Weighted clusters for the spin-1 bilinear-biquadratic model on the columnar dimer square lattice, J = (0.5, 0.2, 1), b = 1.5

Spins 1 sit on the infinite columnar dimer square lattice. Its 2D cell has two sites (A1, A2), and A2(−1,0) is A2 shifted by (−1,0) cells. Each cell's four bonds form three symmetry classes:
class 1, J₁ = 0.5: A1–A2 (making dimers)
class 2, J₂ = 0.2: A1–A2(−1,0) (making dimers)
class 3, J₃ = 1: A1–A1(0,1), A2–A2(0,1) (making chains)
H = Σ J [Sᵢ·Sⱼ + b (Sᵢ·Sⱼ)²] counts each bond once, with b = 1.5 and ħ = 1. Bound the ground-state energy per site, e.

Bounds are rounded outwards (lower ones down, upper ones up). Unless stated otherwise, gaps and percentages come from the printed numbers.

Let c₁, c₂, c₃ be the means of ⟨S·S⟩ over each class and q₁, q₂, q₃ those of ⟨(S·S)²⟩ over each class. Then e = 0.25 c₁ + 0.1 c₂ + c₃ + 0.375 q₁ + 0.15 q₂ + 1.5 q₃. One bond has S·S = −2, −1, 1 at total spin 0, 1, 2, with levels 2, 0.25, 1.25 in class 1; 0.8, 0.1, 0.5 in class 2; 4, 0.5, 2.5 in class 3. Term by term, e ≥ (1/2) × 0.25 + (1/2) × 0.1 + 0.5 = 0.6750.

Any state bounds e from above. These repeat a unit along the given cell vectors, perhaps with commuting or disjoint gates on top, so that interval arithmetic can evaluate them on the infinite lattice.
optimized unit | repeated by | e ≤
four unentangled spins | (1,0) (0,2) | 2.025 + 10⁻⁶
one 10-site cluster | (1,0) (0,5) | 1.5911
one 10-site cluster joined by two 3-site gates | (1,0) (0,5) | 1.5456

For Anderson's cluster bound, spread one cell's total couplings, 0.5 for c₁, 0.2 for c₂, 2 for c₃, 0.75 for q₁, 0.3 for q₂ and 3 for q₃, over the matching terms in a cluster, to make an operator W. Averaged over its symmetry copies, ⟨W⟩ = 2e in the ground state, so e ≥ λ/2 for its lowest eigenvalue λ. The weights can be tuned, and other terms added with weights that cancel over equivalent places, since neither changes that average. These are five of 34 clusters tried with tuned weights, each the best trade-off of bound and simplicity in its size range, except IV, picked as a weaker contrast:
I, A1 with three of its four neighbours and two further sites: A1, A2, A1(0,1), A1(0,−1), A2(−1,1), A2(−1,−1)
II, A1 with its four neighbours and two further sites: A1, A2(−1,0), A2, A1(0,1), A1(0,−1), A1(0,2), A1(0,−2)
III, a class-3 bond with its six neighbours: A1, A1(0,1), A2(−1,0), A2(−1,1), A2, A2(0,1), A1(0,−1), A1(0,2)
IV, a class-2 bond with its six neighbours: A1, A2(−1,0), A2, A1(−1,0), A1(0,1), A1(0,−1), A2(−1,1), A2(−1,−1)
V, a class-3 bond with its six neighbours and two further sites: A1, A1(0,1), A2(−1,0), A2(−1,1), A2, A2(0,1), A1(0,−1), A1(0,2), A2(0,−1), A2(0,2)

The table has certified lower bounds on e, with the number of free weights in brackets. The gap is from a row's best bound to the best trial state's energy, relative to 1.1544, that state's depth below the infinite-temperature energy 2.7.
cluster | sites | bonds by class | equal weights | tuned weights | added pair terms | added four-site terms | gap | seconds
I | 6 | 1+2+2 | 1.1242 | none free | 1.1247 (2) | none free | 36% | <0.1
II | 7 | 1+1+4 | 1.1723 | 1.2721 (2) | 1.2786 (4) | none free | 23% | 0.3
III | 8 | 2+2+5 | 1.2051 | 1.3079 (6) | 1.3303 (10) | 1.3320 (16) | 19% | 2
IV | 8 | 2+3+4 | 1.1359 | 1.1380 (2) | none free | none free | 35% | 0.3
V | 10 | 4+2+7 | 1.2777 | 1.3384 (10) | 1.3455 (24) | not run | 17% | 27
On V, tuned weights close 23% of the gap from 1.2777 and added pair terms 2.7%. The 7 sites of II beat the 8 of IV by 0.1406.

Number the sites of V from 1 to 10. Each row's terms share its weight evenly.
for | terms | equal weight | mean in a ground state of that W | tuned weight
c₁ | 1–5, 2–6 | 0.25 | −0.074 | 0.468
c₁ | 7–9, 8–10 | 0.25 | −0.384 | 0.032
c₂ | 1–3, 2–4 | 0.2 | −0.087 | 0.2
c₃ | 1–2 | 2/7 | −0.789 | 0.755
c₃ | 1–7, 2–8 | 4/7 | −0.741 | 0.819
c₃ | 3–4 | 2/7 | −0.971 | 0.003
c₃ | 5–6 | 2/7 | −0.792 | 0.173
c₃ | 5–9, 6–10 | 4/7 | −0.773 | 0.25
q₁ | 1–5, 2–6 | 0.375 | 1.226 | 0.671
q₁ | 7–9, 8–10 | 0.375 | 1.100 | 0.079
q₂ | 1–3, 2–4 | 0.3 | 1.221 | 0.3
q₃ | 1–2 | 3/7 | 1.013 | 1.072
q₃ | 1–7, 2–8 | 6/7 | 1.015 | 1.281
q₃ | 3–4 | 3/7 | 1.001 | 0.028
q₃ | 5–6 | 3/7 | 1.018 | 0.26
q₃ | 5–9, 6–10 | 6/7 | 1.019 | 0.359
Equal weights let c₃ be −0.971 on 3–4 but −0.741 on the equivalent 1–7. Tuning gives these two terms the weights 0.0030 and 0.41, and both means become −0.750 in a mixture of the tuned W's lowest states. For total Sᶻ = 0, 1, 2, 3, 4, W's lowest levels are 2.6768, 2.6768, 2.6774, 2.6899, 2.6979, and no other sector goes below the least of them. With these rounded weights, interval Cholesky factorization proves W ≥ 2.6767, so e ≥ 1.3383. The table's 1.3384 comes from a separate certificate, with the weights tuned to seven decimals.

That optimum still tells apart operators that the lattice makes equivalent. Added terms equalize the sets (a), (b) and (c) in turn, each the best of up to four tried, using four of the 14 further free weights.
set | added terms | mean just before its turn | weight
(a) | S·S on 1–4, 2–3 | 0.089 | 0.02
(a) | S·S on 3–7, 4–8 | −0.526 | −0.02
(b) | (S·S)² on 1–4, 2–3 | 1.502 | 0.01
(b) | (S·S)² on 3–7, 4–8 | 1.146 | −0.01
(c) | S·S on 1–6, 2–5 | 0.044 | 0.03
(c) | S·S on 1–9, 2–10 | 0.029 | 0.003
(c) | S·S on 5–7, 6–8 | −0.017 | −0.033
The 16 earlier weights are now 0.483, 0.017, 0.2, 0.648, 0.855, 0.004, 0.201, 0.292, 0.668, 0.082, 0.3, 0.929, 1.294, 0.026, 0.295, 0.456. With this rounding, W ≥ 2.6869, so e ≥ 1.3434, a gain of 0.0051. With unrounded weights, the three steps bring 68.7%, 21.5% and 9.8% of the gain. The table's 1.3455 comes from a separate certificate, with all 24 free weights tuned to seven decimals.

The best lower bound is the table's entry for V with added pair terms, whose certificate isn't printed. So 1.3455 ≤ e ≤ 1.5456, which is 0.4794 to 0.6795 below the unentangled state's 2.025. Diagonalizing 12 sites with periods (2,0) (0,3) gives an uncertified 1.1569, which the lower bound rules out for the infinite lattice.
uncertified mean | optimum of cluster V | best trial state | difference × coefficient in e
c₁ | −0.1359 | −0.1538 | −0.0045
c₂ | −0.0706 | 0.0000 | 0.0071
c₃ | −0.7538 | −0.6010 | 0.1528
q₁ | 1.1675 | 1.1627 | −0.0018
q₂ | 1.1927 | 1.2614 | 0.0103
q₃ | 1.0157 | 1.0399 | 0.0363
The last column adds up to 0.2002, which differs from cluster V's gap of 0.2001 owing to rounding.

Retuning cluster III, without added terms, at other values of b gives these bounds, beside some of its uncertified means:
b | e ≥ | q₁ | q₂ | q₃
0 | −1.7567 | 2.08 | 1.90 | 2.50
0.5 | −0.2615 | 1.75 | 1.64 | 1.62
1 | 0.5809 | 1.22 | 1.29 | 1.06
2 | 2.0156 | 1.11 | 1.17 | 1.01
2.5 | 2.7154 | 1.09 | 1.15 | 1.01
3.5 | 4.1011 | 1.06 | 1.09 | 1.00
Used as a trial state at another b, the original ground state has energy e + (0.25 q₁ + 0.1 q₂ + q₃)(b − 1.5), which can't be below that row's bound. Since e ≤ 1.5456, b = 0.5 gives 0.25 q₁ + 0.1 q₂ + q₃ ≤ (−0.2615 − 1.5456)/(−1) ≤ 1.808.